Temple's bound for Li₂H₆¹¹⁺ as a staggered trigonal dumbbell

Nucleus 1 (charge 3) is at (0,0,0.6); nucleus 2 (charge 3) is at (0,0,−0.6); nuclei 3–5 (charge 1) are at height z = 1.2, 0.6 from the z axis, at azimuths 0°, 120° and 240°; nuclei 6–8 (charge 1) are at height z = −1.2, 0.6 from the z axis, at azimuths 60°, 180° and 300°. They are held fixed. An electron in ℝ³, at distances r₁, …, r₈ from them, has H = −½Δ − 3/r₁ − 3/r₂ − 1/r₃ − … − 1/r₈ in atomic units. We enclose its ground energy E from a trial function's mean ⟨H⟩ and variance σ².

Bounds are rounded outwards (lower ones down, upper ones up), and gaps come from the printed numbers. Each basis's ⟨H⟩ and Eckart's numerator are rounded up, and ρ and Eckart's denominator down.

The point group D₃d makes the sites within {1,2} and {3–8} equivalent. The distances, which the sums use unrounded, are
site | to 1 | to 2 | to 3 | to 4 | to 5 | to 6 | to 7 | to 8 | others' charge/distance, summed | ⟨H⟩ in its 1s orbital
1 | 0 | 1.2 | 0.849 | 0.849 | 0.849 | 1.90 | 1.90 | 1.90 | 7.62 | −12.0
3 | 0.849 | 1.90 | 0 | 1.04 | 1.04 | 2.47 | 2.68 | 2.47 | 8.22 | −6.90

The ground state has no node, so the group leaves it unchanged, and all trial functions below are invariant too. If ρ is at most the next level of that symmetry, then ⟨(H−E)(H−ρ)⟩ ≥ 0, so E ≥ ⟨H⟩ − σ²/(ρ − ⟨H⟩) once ⟨H⟩ < ρ. Birman–Schwinger with N Sturmian shells on each of the 8 sites and a bounded tail certifies these floors under the first three such levels:
N | lowest | second | third | time
2 | −18.2 | −12.1 | −11.0 | 20 ms
4 | −13.5 | −8.37 | −7.51 | 10 ms
6 | −12.8 | −7.78 | −6.64 | 30 ms
8 | −12.6 | −7.71 | −6.42 | 60 ms
12 | −12.5 | −7.69 | −6.32 | 0.4 s
17 | −12.47 | −7.680 | −6.290 | 4.0 s
So take ρ = −7.68.

As a first trial function u, add up
2e^(−0.8rᵢ²) + 10e^(−4rᵢ²) + 7e^(−25rᵢ²) for i = 1,2;
e^(−4rᵢ²) for i = 3–8.
With T = −½Δ and V = T − H, normalized u has ⟨T⟩ = 3.34, ⟨V⟩ = 15.58, ‖Tu‖² = 48.0, 2⟨Tu,Vu⟩ = 186.2 and ⟨V²⟩ = 304.2. So ⟨H⟩ is in [−12.25, −12.24] and σ² = ‖Hu‖² − ⟨H⟩² ≈ 48.0 − 186.2 + 304.2 − 149.9, from unrounded integrals, is at most 16.1, which gives E ≥ −12.25 − 16.1/4.56 ≥ −15.8.

Now give each site Gaussians with exponents 0.2×2.5ʲ, j = 0–31 for s, 1–10 for p, 1–6 for d and 2–4 for f, and keep their combinations of that symmetry; the interval integrals take 12 s. Temple uses the Ritz vector, and Lehmann's bound is Temple's maximized over the basis, which grows in j or in angular momentum, whichever gives the smaller σ². The split is the percentage of σ² within 0.04 of a site, from 0.04 to 0.4, and beyond 0.4 (uncertified).
basis | size | ⟨H⟩ | σ² ≤ | split | Temple | Lehmann | its gap/(−E)
s, j≤3 | 8 | −12.00 | 21.2 | 38/54/8 | −17.0 | −14.8 | 22%
s, j≤6 | 14 | −12.41 | 15.5 | 86/13/1 | −15.7 | −14.1 | 14%
s, j≤10 | 22 | −12.433 | 3.28 | 94/2/4 | −13.13 | −12.98 | 4.4%
s, j≤15 | 32 | −12.4334 | 0.519 | 62/11/27 | −12.543 | −12.532 | 0.79%
s, j≤20 | 42 | −12.4334 | 0.243 | 18/23/59 | −12.485 | −12.475 | 0.33%
sp, j≤20 | 72 | −12.4444 | 0.106 | 32/28/40 | −12.467 | −12.462 | 0.14%
spd, j≤20 | 96 | −12.44666 | 0.0354 | 91/3/6 | −12.4541 | −12.4537 | 0.057%
spd, j≤25 | 106 | −12.44666 | 0.00639 | 52/13/35 | −12.4481 | −12.4479 | 0.010%
spd, j≤31 | 118 | −12.446661 | 0.00332 | 7/26/67 | −12.44736 | −12.44720 | 0.0043%
spdf, j≤31 | 136 | −12.446724 | 0.000739 | 30/19/51 | −12.44688 | −12.44687 | 0.0012%
In the last row Temple's bound is 0.000739/4.77 ≈ 0.00015 under ⟨H⟩, and beats the Sturmian floor −12.47.

Raising the top exponent from 1907 to 186265 divides σ² by 6.3 and lifts Temple's bound by 0.59, while the unrounded ⟨H⟩ moves by 6×10⁻⁵. A missing cusp costs variance in proportion to (charge × ψ)² at the site. The best ψ has |ψ| = 2.1 at {1,2} and |ψ| = 0.18 at {3–8}, which, counting every site, predicts shares of 100% and <1%; within 0.04 of the sites, the row s, j≤10 has 100% and <1%. In the row s, j≤6, Lehmann's vector cuts Temple's error, measured from −12.446724, 2.0-fold although only 78% of it is the wanted state; 4% is the last row's second Ritz state, at −7.68.

Leaving out some of the 136 functions moves the two unrounded bounds as follows:
left out | ⟨H⟩ rises by | Lehmann falls by
j>10 | 6.0×10⁻⁵ | 0.48
exponents up to 0.5 | 6.4×10⁻⁶ | 1.6×10⁻⁵
p | 0.00053 | 0.0033
d | 0.00095 | 0.0046
f | 6.2×10⁻⁵ | 0.00033
those on {1,2} | 0.44 | 2.0
those on {3–8} | 0.0042 | 0.0030

With ρ = −12.1 from N = 2, Temple's last gap would be 0.0021 in place of 0.00015. Ignoring symmetry, ρ couldn't exceed the first excited level, about −11.540 (uncertified), which would widen the gap at least 5.2-fold. Lehmann's method with two levels under ρ = −6.29 gives E ≥ −12.44683. Its floor for the second level of this symmetry, with the second Ritz value, puts that level in [−7.67798, −7.67776], which is [4.76874, 4.76907] above E. By Eckart's inequality, at most (⟨H⟩ − E)/(ρ − E) ≤ 0.00011/4.76 ≤ 2.4×10⁻⁵ of the last Ritz vector's squared norm lies outside the true state. Altogether −12.44683 ≤ E ≤ −12.446724.